Free energy of the Ising model with couplings of both signs on the Union Jack lattice with two types of bond

The infinite Union Jack lattice has sites A and B in each cell (x,y). With a bare letter meaning cell 0, the bonds of type 1 are the translates of A–B, A–B(−1,0), A–B(0,−1) and A–B(−1,−1); those of type 2 are the translates of A–A(1,0) and A–A(0,1). Each site has a spin + or −, and δᵢⱼ is 1 for equal spins and 0 otherwise. The Boltzmann weight has a factor (6/5)^δᵢⱼ for each bond of type 1 and (1/3)^δᵢⱼ for each bond of type 2. Up to a shift of the energy's zero, that is H = −ΣJσᵢσⱼ with βJ₁ = 0.091 and βJ₂ = −0.549. Z sums these weights on a box of N sites with free boundaries. Bound p = lim (ln Z)/N, which is −βf per site.

Bounds are rounded outwards (lower ones down, upper ones up), and the gaps between them come from the printed numbers.

Label sublattices by x + y mod 2, and give the states +, − independent probabilities (56/57, 1/57) on A₀; (1/57, 56/57) on A₁; (1/2, 1/2) on B. By Gibbs–Bogoliubov, p is at least any state's entropy plus its mean log weight, here 0.3907 + ln(6/5) + 0.0345 ln(1/3), so p ≥ 0.5351.

Order the sites by y, then x, then letter, and write the weight as a product of one factor W per site, which depends on that site and on a few earlier ones, its shield. Summing over the last site turns its W into a number R(shield), and so on backwards, so each site multiplies Z by between min R and max R. Moving a positive factor from some sites in one W to their translates in another leaves p unchanged, and can make R more even. Each site is numbered 0, and its shield 1, 2, … is the first k of its list, but always includes those before the semicolon, with which it interacts.
A: B(−1,0), A(−1,0), B(0,−1), A(0,−1), B(−1,−1); A(1,−1), A(2,−1), B(1,−1), A(3,−1), A(−2,0), B(2,−1), B(−2,0)
B: A; A(1,−1), A(2,−1), A(−1,0), B(−1,0), B(1,−1), B(0,−1), A(3,−1), A(−2,0), B(2,−1), B(−2,0), A(4,−1)
Shield states are listed up to reversing all spins.

With nothing moved, only the sites that interact with site 0 matter.
A: W = (6/5)^(δ₀₁ + δ₀₃ + δ₀₅) · (1/3)^(δ₀₂ + δ₀₄), so R(+++++) = 0.192 + 1 = 1.192, R(++++−) = R(++−++) = R(+−−−−) = 0.160 + 1.200 = 1.360, R(+++−+) = R(+−+++) = 0.5760 + 0.3333 = 0.9093, R(++−+−) = R(+−+−−) = R(+−−−+) = 0.133 + 1.440 = 1.573, R(+−+−+) = 1.728 + 0.111 = 1.839, and otherwise R = 0.8800.
B: W = (6/5)^δ₀₁, and R = 6/5 + 1 = 11/5 always.
Hence, rounding outwards, 0.8800 × 11/5 ≤ e^(2p) ≤ 1.840 × 11/5, and 0.330 ≤ p ≤ 0.700.

At k = 1, move factors from 2,5 of A to 0,3 of A and 4,5 of A to 0,1 of A.
A: W = (6/5)^(δ₀₁ + δ₀₃ + δ₀₅) · (1/3)^(δ₀₂ + δ₀₄) · (8/9)^(δ₀₁ + δ₀₃ − δ₂₅ − δ₄₅), so R(+++++) = 1.458, R(++++−) = 1.326, R(+++−+) = R(+−+++) = 0.8870, R(+++−−) = R(+−++−) = 0.4267 + 0.4500 = 0.8767, R(++−++) = R(+−−−−) = 1.530, R(++−+−) = R(+−−−+) = 1.399, R(+−+−+) = 1.476, R(+−+−−) = 1.440 + 0.169 = 1.609, and otherwise R = 0.8800.
B: W = (6/5)^δ₀₁, and R = 6/5 + 1 = 11/5 always.
Hence, rounding outwards, 0.8766 × 11/5 ≤ e^(2p) ≤ 1.609 × 11/5, and 0.328 ≤ p ≤ 0.633.

Next, arbitrary moved factors are optimized for each side separately, the lower one by a local search. The upper bound is then the Markov entropy decomposition, which replaces the entropy per site by that of a site given its shield. Gaps are relative to Δ = p − 0.3262, the gain over uniformly random states, which is 0.212 at the midpoint of the best bounds.
k | shield states | p ≥ | p ≤ | gap/Δ | time
1 | 17 | 0.330 | 0.586 | 121% | 0.08 s
2 | 18 | 0.330 | 0.586 | 121% | 0.09 s
3 | 20 | 0.330 | 0.586 | 121% | 0.08 s
4 | 24 | 0.330 | 0.586 | 121% | 0.09 s
6 | 64 | 0.426 | 0.557 | 62% | 0.1 s
8 | 256 | 0.465 | 0.546 | 38% | 0.3 s
10 | 1,024 | 0.481 | 0.542 | 29% | 1 s
12 | 4,096 | 0.486 | 0.541 | 26% | 20 s

No lower bound in the table beats the product state's, so the result is 0.5351 ≤ p ≤ 0.541. The Bethe approximation, 0.5375, is not excluded by the bounds. At k = 8, the upper bound is 0.700 with nothing moved, no better with one-site factors, 0.547 with pairs, no better with triples and 0.546 with four-site factors, as with all factors.

The local distribution that attains the k = 12 upper bound has, uncertified, ⟨δᵢⱼ⟩ = 0.504 on type 1 and ⟨δᵢⱼ⟩ = 0.058 on type 2, against 0.500 and 0.034 in the product state. With the weight (1/3)^(δᵢⱼ) changed to w^(δᵢⱼ), the bounds on p are these.
w | product state ≥ | k = 8 ≥ | k = 8 ≤
1/8 | 0.528 | 0.235 | 0.530
1/5 | 0.529 | 0.338 | 0.531
1/4 | 0.530 | 0.391 | 0.534
1/3 | 0.535 | 0.465 | 0.546
2/5 | 0.542 | 0.517 | 0.564
1/2 | 0.566 | 0.588 | 0.609
2/3 | 0.672 | 0.6966 | 0.7020